The three lowest ¹D levels of C⁴⁺, with the repulsion screened at κ = 1.5

Two electrons move in continuous space around a fixed nucleus of charge 6. In atomic units,
H = p₁²/2 + p₂²/2 − 6/r₁ − 6/r₂ + exp(−1.5r₁₂)/r₁₂.
The ¹D sector has L = 2, even parity and symmetry in the positions of 1 and 2. Its continuum starts at E∞ = −18, the 1s energy of C⁵⁺. Enclose its lowest levels E₁ ≤ E₂ ≤ E₃, relative to the binding energies Bₖ = E∞ − Eₖ, taking the bound on E₄ from a homotopy.

Bounds and the final ranges are rounded outwards (lower ends down, upper ends up), but Ritz values along the path to the nearest. Gaps, shortfalls and margins come from the printed numbers, unless stated otherwise.

The start. Dropping exp(−1.5r₁₂)/r₁₂ leaves the hydrogenic H(0), whose lowest ¹D levels are at least −20.0000 (1s3d), −19.1250 (1s4d), −18.7200 (1s5d), −18.5000 (1s6d), −18.3674 (1s7d), −18.2813 (1s8d), −18.2223 (1s9d), −18.1800 (1s10d), −18.1488 (1s11d) and −18.1250 (1s12d).

The homotopy. H(t) = H(0) + t × exp(−1.5r₁₂)/r₁₂ increases with t, so a lower bound on a level holds for all later t. Each step picks a t at which level j is still under the known bound ρ on level j + 1, and bounds level j by Temple's inequality, Eⱼ ≥ ⟨H⟩ − σ²/(ρ − ⟨H⟩), for a function of 170 terms with variance σ². It starts from H(0)'s level 7, and rounds each bound down:
t | known | ⟨H(t)⟩ | σ² | new
1 | E₇ ≥ −18.2223 | −18.27677 | 2.58e-5 | E₆ ≥ −18.2773
1 | E₆ ≥ −18.2773 | −18.34782 | 9.39e-4 | E₅ ≥ −18.3612
1 | E₅ ≥ −18.3612 | −18.46181 | 0.002835 | E₄ ≥ −18.49
So the index falls from 7 to 4, and that level's Ritz value at t = 1 is −18.4898.

The lowest Ritz values along the path, in the homotopy's space of 170 terms:
t | E₁ | E₂ | E₃ | E₄ | E₅
0 | −20.0000 | −19.1250 | −18.7200 | −18.5000 | −18.3673
0.25 | −19.9750 | −19.1156 | −18.7154 | −18.4973 | −18.3657
0.5 | −19.9512 | −19.1066 | −18.7109 | −18.4948 | −18.3641
0.75 | −19.9285 | −19.0979 | −18.7065 | −18.4923 | −18.3625
1 | −19.9069 | −19.0895 | −18.7023 | −18.4898 | −18.3610

Temple and Lehmann. Take the bound on E₄ as ρ = −18.49. No level lies between E₃ and ρ, so (H − E₃)(H + 18.49) ≥ 0. Any ψ with ⟨H⟩ < −18.49 and variance σ² then gives E₃ ≥ ⟨H⟩ − σ²/(−18.49 − ⟨H⟩). Temple's bound uses the third Rayleigh–Ritz function, and Lehmann's the function that maximizes the right-hand side, among
ψ = [w₂²P(Ω) + w₁w₂P(Ω − 2) + w₁²P(Ω − 4)] exp(−6r₁ − r₂) + [w₂²P(Ω − 2) + w₁w₂P(Ω − 3)] exp(−6r₁ − 6r₂) + (1 ↔ 2),
where wⱼ = xⱼ + iyⱼ, and each P(n) is any polynomial of degree n in r₁, r₂, r₁₂ (absent for n < 0). The table gives the Ritz upper bound, that function's variance, the two lower bounds, and the gap from Lehmann to Ritz.
Ω | terms | Ritz | σ² | Temple | Lehmann | gap/B₃ | seconds
1 | 4 | −1.29 | 110 | – | – | – | 0.04
2 | 12 | −18.675 | 0.0143 | −18.753 | −18.715 | 0.057 | 0.1
3 | 29 | −18.700 | 0.00476 | −18.723 | −18.711 | 0.016 | 0.3
4 | 59 | −18.70224 | 4.02e-4 | −18.7042 | −18.70274 | 7.1e-4 | 0.6
5 | 107 | −18.702280 | 8.87e-5 | −18.70270 | −18.702372 | 1.3e-4 | 2
6 | 177 | −18.702282 | 1.25e-5 | −18.702341 | −18.702294 | 1.7e-5 | 4
Up to Ω = 1 the Ritz value exceeds −18.49, so no lower bound is given. Interval arithmetic certifies −18.702294 ≤ E₃ ≤ −18.702282, and the upper bound gives the scale B₃ ≈ 0.7023.

A certificate of 10 terms:
ψ = (1 − 0.756r₂ + 0.132r₂² − 0.00251r₂³) w₂² exp(−6r₁ − r₂) + (−0.00181r₁) w₁w₂ exp(−6r₁ − r₂) + (−0.111 − 0.466r₂ − 0.201r₁ + 0.811r₁₂) w₂² exp(−6r₁ − 6r₂) + (−0.0438) w₁w₂ exp(−6r₁ − 6r₂) + (1 ↔ 2)
has ⟨H⟩ ≈ −18.68405 and σ² ≈ 0.00519. Subtracting 0.00519/0.19405 gives E₃ ≥ −18.7108, which is 0.012 B₃ short of the upper bound. Refitting without each term in turn, with unrounded coefficients, multiplies the shortfall by 1.5, 1.3, 1.1, 1.0, 1.0, 1.0, 1.0, 1.0, 1.3, 1.0.

Where the slack in E₃ is. By quadrature, each range of the larger distance holds these shares of the Ritz function's probability and variance:
max(r₁, r₂) | probability at Ω = 5 | σ² at Ω = 2 | σ² at Ω = 5
below 0.08 | < 0.1% | < 0.1% | 0.7%
0.08 to 0.7 | 0.6% | 42.2% | 75.8%
0.7 to 6 | 42.7% | 48.2% | 22.6%
6 to 10 | 55.3% | 6.5% | 0.7%
above 10 | 1.4% | 3.1% | 0.2%

Level 2. The lower bound on E₃, rounded down, now serves as ρ = −18.703, with
ψ = [w₂²P(Ω) + w₁w₂P(Ω − 2) + w₁²P(Ω − 4)] exp(−6r₁ − 2.1r₂) + [w₂²P(Ω − 2) + w₁w₂P(Ω − 3)] exp(−6r₁ − 6r₂) + (1 ↔ 2).
Ω | terms | Ritz | σ² | Temple | Lehmann | gap/B₂ | seconds
1 | 4 | −18.5 | 1.55 | – | – | – | 0.03
2 | 12 | −19.03 | 0.258 | −19.82 | −19.24 | 0.19 | 0.1
3 | 29 | −19.083 | 0.0491 | −19.22 | −19.099 | 0.015 | 0.2
4 | 59 | −19.0890 | 0.00534 | −19.103 | −19.0901 | 0.0010 | 0.5
5 | 107 | −19.089483 | 3.89e-4 | −19.0905 | −19.089546 | 5.8e-5 | 1
6 | 177 | −19.0895053 | 2.05e-5 | −19.089559 | −19.0895092 | 3.6e-6 | 3
Up to Ω = 1 the Ritz value exceeds −18.703, so no lower bound is given. At Ω = 2, by the unrounded values, Lehmann gives up about 0.019 in ⟨H⟩ to cut σ² from 0.258 to 0.0697. So −19.0895092 ≤ E₂ ≤ −19.0895053, and the upper bound gives the scale B₂ ≈ 1.090.

A certificate of 9 terms:
ψ = (1 − 0.685r₂ + 0.566r₂² − 0.0195r₁r₂ + 0.0194r₁r₁₂ − 0.225r₂³) w₂² exp(−6r₁ − 2.1r₂) + (−0.476 − 1.65r₂ + 0.4r₁₂) w₂² exp(−6r₁ − 6r₂) + (1 ↔ 2)
has ⟨H⟩ ≈ −19.0767 and σ² ≈ 0.0110. Subtracting 0.0110/0.3737 gives E₂ ≥ −19.107, which is 0.016 B₂ short of the upper bound. Refitted without each term in turn, the shortfall grows by factors of 3.1, 1.3, 1.7, 1.1, 1.1, 5.3, 1.6, 1.3, 1.7.

What mattered for E₂. With the space at Ω = 5 restricted in one way at a time, the unrounded bounds lie this far from the unrounded Ritz value at Ω = 6, in units of B₂:
restriction | terms | Ritz above | Lehmann below
full space | 107 | 2.0e-5 | 3.7e-5
without exp(−6r₁ − 6r₂) | 80 | 1.4e-4 | 7.1e-4
no r₁₂ in P | 48 | 1.2e-4 | 0.011
even powers of r₁₂ in P | 68 | 4.4e-5 | 0.0069
P linear in r₁₂ | 78 | 2.6e-5 | 0.0016
P quadratic in r₁₂ | 95 | 2.1e-5 | 1.7e-4
only the factor w₂² | 76 | 4.2e-5 | 0.0013

Level 1. The lower bound on E₂, rounded down, now serves as ρ = −19.09, with
ψ = [w₂²P(Ω) + w₁w₂P(Ω − 2) + w₁²P(Ω − 4)] exp(−6r₁ − 2.8r₂) + [w₂²P(Ω − 2) + w₁w₂P(Ω − 3)] exp(−6r₁ − 6r₂) + (1 ↔ 2).
Ω | terms | Ritz | σ² | Temple | Lehmann | gap/B₁ | seconds
0 | 1 | −19.44 | 1.73 | −24.4 | −24.4 | 2.6 | 0.02
1 | 4 | −19.85 | 0.249 | −20.18 | −20.01 | 0.084 | 0.03
2 | 12 | −19.9028 | 0.043245 | −19.957 | −19.916 | 0.0069 | 0.09
3 | 29 | −19.9067 | 0.00366 | −19.9112 | −19.9080 | 6.8e-4 | 0.3
4 | 59 | −19.906882 | 2.45e-4 | −19.90719 | −19.90700 | 6.2e-5 | 0.6
5 | 107 | −19.9068888 | 1.75e-5 | −19.906911 | −19.9068987 | 5.2e-6 | 1
6 | 177 | −19.90688906 | 1.85e-6 | −19.9068914 | −19.90689006 | 5.2e-7 | 3
At Ω = 2, by the unrounded values, Lehmann gives up about 0.0063 in ⟨H⟩ to cut σ² from 0.043245 to 0.0150. So −19.90689006 ≤ E₁ ≤ −19.90688906, and the upper bound gives the scale B₁ ≈ 1.907.

A certificate of 8 terms:
ψ = (r₂ − 0.4r₂² + 0.075r₂r₁₂ − 0.03r₁₂² + 0.21r₂³ − 0.003r₂r₁₂²) w₂² exp(−6r₁ − 2.8r₂) + (0.3 + 0.24r₁₂) w₂² exp(−6r₁ − 6r₂) + (1 ↔ 2)
has ⟨H⟩ ≈ −19.906286 and σ² ≈ 0.006377. Subtracting 0.006377/0.816286 gives E₁ ≥ −19.9141, which is 0.0038 B₁ short of the upper bound. Refitted without each term in turn, the shortfall grows by factors of 32, 3.4, 1.2, 1.1, 5.3, 1.0, 5.8, 1.8.

Uncertified moments of three trial functions for E₁, where a cusp is the mean logarithmic slope of ψ at contact:
function | Ritz, Ω = 2 | Lehmann, Ω = 2 | Ritz, Ω = 6
⟨r₁⟩ = ⟨r₂⟩ | 1.031 | 0.9893 | 1.053
⟨r₁₂⟩ | 1.830 | 1.748 | 1.873
⟨1/r₁₂⟩ | 0.6335 | 0.6611 | 0.6247
cusp in r₁ (Kato's value: −6) | −5.996 | −5.998 | −6.000

What the starting level buys:
start at t = 0 | steps in t | E₄ ≥ | margin over E₃'s upper bound, in B₃
E₄ ≥ −18.5 | none | −18.5 | 0.29
E₅ ≥ −18.3674 | 1 | −18.4902 | 0.30
E₆ ≥ −18.2813 | 1, 1 | −18.4901 | 0.30
E₇ ≥ −18.2223 | 1, 1, 1 | −18.49 | 0.30
E₈ ≥ −18.18 | 1, 1, 1, 1 | −18.49 | 0.30
E₉ ≥ −18.1488 | 1, 1, 1, 1, 1 | −18.49 | 0.30
E₁₀ ≥ −18.125 | 1, 1, 1, 1, 1, 1 | −18.49 | 0.30

What follows. One unit of energy is about 27.211 eV, and the approximate values come from the lower ends. The last 2 columns show how far each lower bound falls short of the best upper one, divided by that level's scale.
k | Bₖ | ≈ Bₖ in eV | H(0) | Lehmann
1 | 1.90688906 to 1.90689006 | 51.9 | 0.049 | 5.2e-7
2 | 1.0895053 to 1.0895092 | 29.6 | 0.033 | 3.6e-6
3 | 0.702282 to 0.702294 | 19.1 | 0.025 | 1.7e-5
The fourth ¹D level is bound by at most 0.49.